Relaxation rate of a facilitated spin chain with a softened constraint

In equilibrium the sites of an infinite chain independently hold 0 or 1, with probabilities 1/3 and 2/3. Site i is redrawn at rate 1 if at least one of the sets {i − 2, i + 1} and {i − 1, i + 2} holds only 1's, and at rate 1/10 otherwise. Bound the generator's gap Δ.

All bounds are rounded outwards (lower ones down, upper ones up). The percentage width comes from the printed bounds, as does the percentage after “at least”, which is rounded down.

Minus the generator is H = Σhᵢ, where hᵢ = g(1 − average over site i), and the rate g depends on the context, which is written with a dot for that site. Comparison with independent sites gives Δ ≥ 1/10.

On 2 free sites (in parentheses) between fixed ones, the nonzero blocks of H are
00(00,01,10,11)00 (and 2 more with this spectrum): [[4,−2,−2,0], [−1,3,0,−2], [−1,0,3,−2], [0,−1,−1,2]]/30, eigenvalues 0, 1/10 (×2), 1/5
00(00,01,10,11)01 (and 5 more with this spectrum): [[4,−2,−2,0], [−1,3,0,−2], [−1,0,21,−20], [0,−1,−10,11]]/30, characteristic polynomial x(10x − 1)(100x² − 120x + 17), eigenvalues 0, 1/10, (6 − √19)/10, (6 + √19)/10
01(00,01,10,11)10 (and 3 more with this spectrum): [[4,−2,−2,0], [−1,3,0,−2], [−1,0,3,−2], [0,−1,−1,2]]/3, eigenvalues 0, 1 (×2), 2
10(00,01,10,11)01 (and 2 more with this spectrum): [[4,−2,−2,0], [−1,21,0,−20], [−1,0,21,−20], [0,−10,−10,20]]/30, characteristic polynomial x(10x − 7)(10x² − 15x + 2), eigenvalues 0, (15 − √145)/20, 7/10, (15 + √145)/20

On 3 free sites, the slowest blocks of H are
00(000,001,010,011,100,101,110,111)00: [[6,−2,−2,0,−2,0,0,0], [−1,5,0,−2,0,−2,0,0], [−1,0,5,−2,0,0,−2,0], [0,−1,−1,4,0,0,0,−2], [−1,0,0,0,5,−2,−2,0], [0,−1,0,0,−1,4,0,−2], [0,0,−1,0,−1,0,4,−2], [0,0,0,−1,0,−1,−1,3]]/30, eigenvalues 0, 1/10 (×3), 1/5 (×3), 3/10
00(000,001,010,011,100,101,110,111)01 (and 1 more with this spectrum): [[6,−2,−2,0,−2,0,0,0], [−1,5,0,−2,0,−2,0,0], [−1,0,23,−20,0,0,−2,0], [0,−1,−10,13,0,0,0,−2], [−1,0,0,0,5,−2,−2,0], [0,−1,0,0,−1,4,0,−2], [0,0,−1,0,−1,0,22,−20], [0,0,0,−1,0,−1,−10,12]]/30, characteristic polynomial x(10x − 1)²(5x − 1)(100x² − 120x + 17)(10x² − 14x + 3), eigenvalues 0, 1/10 (×2), (6 − √19)/10, 1/5, (7 − √19)/10, …

A short certificate, checked exactly, is M = 0.5{h₁,h₂} + 0.5{h₂,h₃} + {h₁,h₃} + ΣᵢΣ_P aᵢ(P) g(P) Pᵢ ≥ 0, where h = Σg(P) P, with one projector P for each context:
context | g | a₁, a₂, a₃ | g − Σa
00·00, 00·01, 00·10 | 1/10 | 0, 0, −0.03 | 0.13
00·11 | 1/10 | 0.02, 0.05, −0.1 | 0.13
01·00 | 1/10 | −0.02, 0, −0.01 | 0.13
01·01 | 1 | 0.4, 0.2, 0.27 | 0.13
01·10 | 1/10 | −0.02, 0.01, −0.02 | 0.13
01·11 | 1 | 0.55, 0.02, 0.3 | 0.13
10·00 | 1/10 | −0.03, 0, 0 | 0.13
10·01 | 1/10 | −0.05, 0.07, −0.05 | 0.13
10·10 | 1 | 0.3, 0.2, 0.37 | 0.13
10·11 | 1 | 0.5, 0.4, −0.03 | 0.13
11·00 | 1/10 | −0.1, 0.05, 0.02 | 0.13
11·01 | 1 | 0, 0.4, 0.47 | 0.13
11·10 | 1 | 0.3, 0.02, 0.55 | 0.13
11·11 | 1 | 0.6, −0.2, 0.47 | 0.13
The anticommutators have total weight 1 at each distance up to 2, as in H², and farther terms commute and have products ≥ 0. So the translates of M add up to at most H² − 0.13H, and Δ ≥ 0.13.

Upper bounds. A test function Σₓe^(ikx)uₓ gives Δ ≤ f/S, its Dirichlet form over its variance, per site. Below, [w] is 1 where the string w occurs and 0 elsewhere. For u = [000] at k = 0, f sums probability × rate × |change|² over one direction of each move that contributes: 00(1→0)00 2/243 × 1/30 × 9; 00(1→0)01 4/243 × 1/30 × 4; 00(1→0)1 4/81 × 1/30 × 1; 10(1→0)00 4/243 × 1/30 × 4; 10(1→0)01 8/243 × 1/30 × 1; 1(1→0)00 4/81 × 1/30 × 1. S is the Fourier sum of the covariances at all distances, and both come from unrounded values. The best few distinct bounds from each length of string, with k the best multiple of π/2 or π/3 for each u:
u | mean | covariance at distance 0, 1, … | k | S | f | Δ ≤
[0] | 1/3 | 2/9 | 0 | 2/9 | 13/81 | 13/18
[00] | 1/9 | 8/81, 2/81 | 0 | 4/27 | 32/405 | 8/15
[01] | 2/9 | 14/81, −4/81 | π | 22/81 | 31/135 | 93/110
[000] | 1/27 | 26/729, 8/729, 2/729 | 0 | 46/729 | 41/3645 | 41/230
[010] | 2/27 | 50/729, −4/729, 8/729 | π | 74/729 | 269/3645 | 269/370
[0001] | 2/81 | 158/6561, −4/6561, −4/6561, −4/6561 | 0 | 134/6561 | 137/32805 | 137/670
[00001] | 2/243 | 482/59049, −4/59049, −4/59049, −4/59049, … | 0 | 50/6561 | 0.001927 | 0.253
[000001] | 2/729 | 0.00274, −4/531441, −4/531441, −4/531441, … | 0 | 0.00266 | 0.000824 | 0.310
Optimizing u on 2, 3, 7, 9 sites (2, 4, 64, 256 parameters, 0.7 s) gives Δ ≤ 0.531, 0.1736, 0.17103, 0.17100 at k = 0.

Lower bounds. Let εₘ be the least nonzero level of m consecutive terms with the worst fixed boundary. Terms more than 2 apart commute, so their products are ≥ 0, and ‖h‖ ≤ 1. Squaring the block and adding its translates, as Knabe did, then gives Δ ≥ (mεₘ − 2²)/(m − 2), which no length below makes positive. More flexibly, a semidefinite program makes Σᵢⱼhᵢhⱼ/(m − |i − j|) − γΣhᵢ/m + Y⊗1 − 1⊗Y ≥ 0 on the block, where Y acts on the excited states of m − 1 terms, within each class of strings that they connect. Over all translates Y cancels and only distant products are missing, so H² ≥ γH and Δ ≥ γ.
m | largest matrix | εₘ ≥ | that boundary | unknowns in Y | γ | seconds
3 | 8 | 1/10 | 00…00 | 96 | 0.146 | 0.09
4 | 16 | 1/10 | 00…00 | 448 | 0.1632 | 0.2
5 | 32 | 1/10 | 00…00 | 1920 | 0.17043 | 2
6 | 64 | 1/10 | 00…00 | – | not run | 0.03
7 | 128 | 0.099999 | 00…00 | – | not run | 0.1
8 | 256 | 0.099999 | 00…00 | – | not run | 0.5

What mattered at m = 5. Each version of that inequality is limited by a worst block state (uncertified), whose products at distance 0, 1, … add up to about the best γ, in units of its energy. With Y = 0 it has 50, ≈0, ≈0, ≈0, 50% of its energy on successive terms (averaged over degenerate states), whereas Y forces equal shares.
version | % of its energy in the leading contexts | products by distance | γ
Y = 0 | 00·11: 22, 11·00: 22, 00·00: 11, 00·01: 11, the rest: 34 | 0.1000, ≈0, ≈0, ≈0, ≈0 | 0.0999
no products beyond distance 2 | 10·01: 12, 00·01: 12, 10·00: 12, 00·00: 11, the rest: 53 | 0.164, 0.016, −0.018 | 0.1612
full | 00·01: 16, 10·00: 16, 00·00: 15, 10·01: 13, the rest: 40 | 0.130, 0.033, 0.004, 0.002, 0.002 | 0.17043

So 0.17043 ≤ Δ ≤ 0.17100, a width of 0.33% of the upper bound. The level ε₈ ≤ 0.100001, with 50, ≈0, ≈0, ≈0, ≈0, ≈0, ≈0, 50% of its energy on successive terms (averaged over its degenerate states), lies at least 41% below Δ: the ends put it inside the bulk gap.